Stark shift of 2-aminopyrazine at 10 kV/cm

Treat 2-aminopyrazine (SMILES Nc1cnccn1) as a rigid rotor with principal axes a, b and c, ignoring nuclear spin and any torsion or inversion (whose tunnelling can average away a component of a real dipole). Its calculated dipole (B3LYP/def2-SVPD) is 2.06 D along the a axis and 0.59 D along the c axis. With no angular momentum about the field, a state is a function of the field's direction n = (x, y, z) in the frame (a, b, c). In GHz, with its rounded rotational constants, a coupling of 0.5034 per D·kV/cm and L = −i n×∇ on the unit sphere,

H = 5.96 L_x² + 2.79 L_y² + 1.9 L_z² − 10.4x − 3z.

Bound its lowest eigenvalue E, and how well 10 kV/cm orients the dipole. All claims are about this model, not about experiment.

Bounds, including derived ones and any figure marked "at least", are rounded outwards (lower ones down, upper ones up), and the field term's minimum is rounded down. Gaps and percentages come from the printed bounds.

The field term alone gives E ≥ −10.8241. To use the kinetic energy, take Barta's bound E ≥ min Hψ/ψ with ψ = exp(k·n). The linear part of this local energy is (4.69k_x − 10.4)x + (8.75k_z − 3)z, when k_y = 0, and the rest is −5.96(n×k)_x² − 2.79(n×k)_y² − 1.9(n×k)_z². Cancelling the linear part, with k ≈ (2.22, 0, 0.343), proves E ≥ −14.05, worse than before. The better choice k = (1.13, 0, 0.226) has

Hψ/ψ ≈ −5.1003x − 1.0225z − 0.1425x² + 1.425xz − 2.7305y² − 3.5626z².

Add 3.707(x² + y² + z² − 1), which is zero, and complete the squares:

3.564(x + 0.1999z − 0.7154)² + 0.9765y² + 0.002025(z − 0.7401)² − 5.5326.

Done in exact fractions, this gives E ≥ −5.533.

From above, k = (1.4, 0, 0.26) has |⟨n⟩| = coth 2|k| − 1/(2|k|) = 0.655604, with |k| = 1.42394, and energy (0.655604/1.42394)(2.345·1.4² + 4.375·0.26² − 10.4·1.4 − 3·0.26). Hence E ≤ −4.810.

For a convergent ladder, keep the spherical harmonics up to J, and within the rest replace the field term by its minimum, about −10.8241. That lowers H and leaves only shell J + 1 coupled; higher shells lie above 1.9(J + 2)(J + 3) − 10.8241. At J = 0 the coupled levels solve E = −10.4²/[3(−6.13 − E)] − 3²/[3(−2.07 − E)], the rest of shell 1 lies at −2.96, and the bound is the least of all these.

J | lower | Ritz (upper) | gap/|E| | time
0 | −10.0 | 0 | 206% | 5 ms
1 | −5.6 | −4.2 | 29% | 4 ms
2 | −4.860 | −4.816 | 0.91% | 5 ms
3 | −4.84507 | −4.84442 | 0.013% | 6 ms
4 | −4.8449369 | −4.8449323 | 9.5×10⁻⁵% | 7 ms
5 | −4.8449363 | −4.8449362 | 2.1×10⁻⁶% | 7 ms

So the exponentials miss E by 14% from below and 0.72% from above, and the ladder passes them at J = 2 and J = 2. Second-order perturbation theory, −(10.4²/4.69 + 3²/8.75)/3 = −8.03, is too low by at least 3.1. Harmonic libration about the field, with quanta 6.920 and 7.772, gives half their sum less 10.8241, or −3.478, too high by at least 1.3. Taken alone, the dipole along a gives [−4.6632, −4.6631] and the dipole along c gives [−0.33383, −0.33382]; their sum is too low by at least 0.15.

E is concave in the field, and its slope against the relative field is −√(10.4² + 3²)⟨cos⟩, for the angle between dipole and field. At 9.9 and 10.1 kV/cm it is at least −4.7739 and −4.91617, against at most −4.84493 midway. So (−4.7739 + 4.84493)/0.01 ≤ √(10.4² + 3²)⟨cos⟩ ≤ (−4.84493 + 4.91617)/0.01, and for 2-aminopyrazine ⟨cos⟩ lies in [0.6562, 0.6582]. The last Ritz state has ⟨n⟩ = (0.649, 0, 0.121), uncertified, for a dipole along (0.961, 0, 0.277). The next eigenvalue of this H, 4.69 above E without a field, lies in [5.403970, 5.403971] by the last row's matrices, which is 10.2489 to 10.2490 above it.

Gaps and ratios use the printed bounds unless stated. Intermediate decimals and uncertified values are each rounded from full precision. The comparisons with E use the table's best bounds, which are tighter than the worked exponentials'.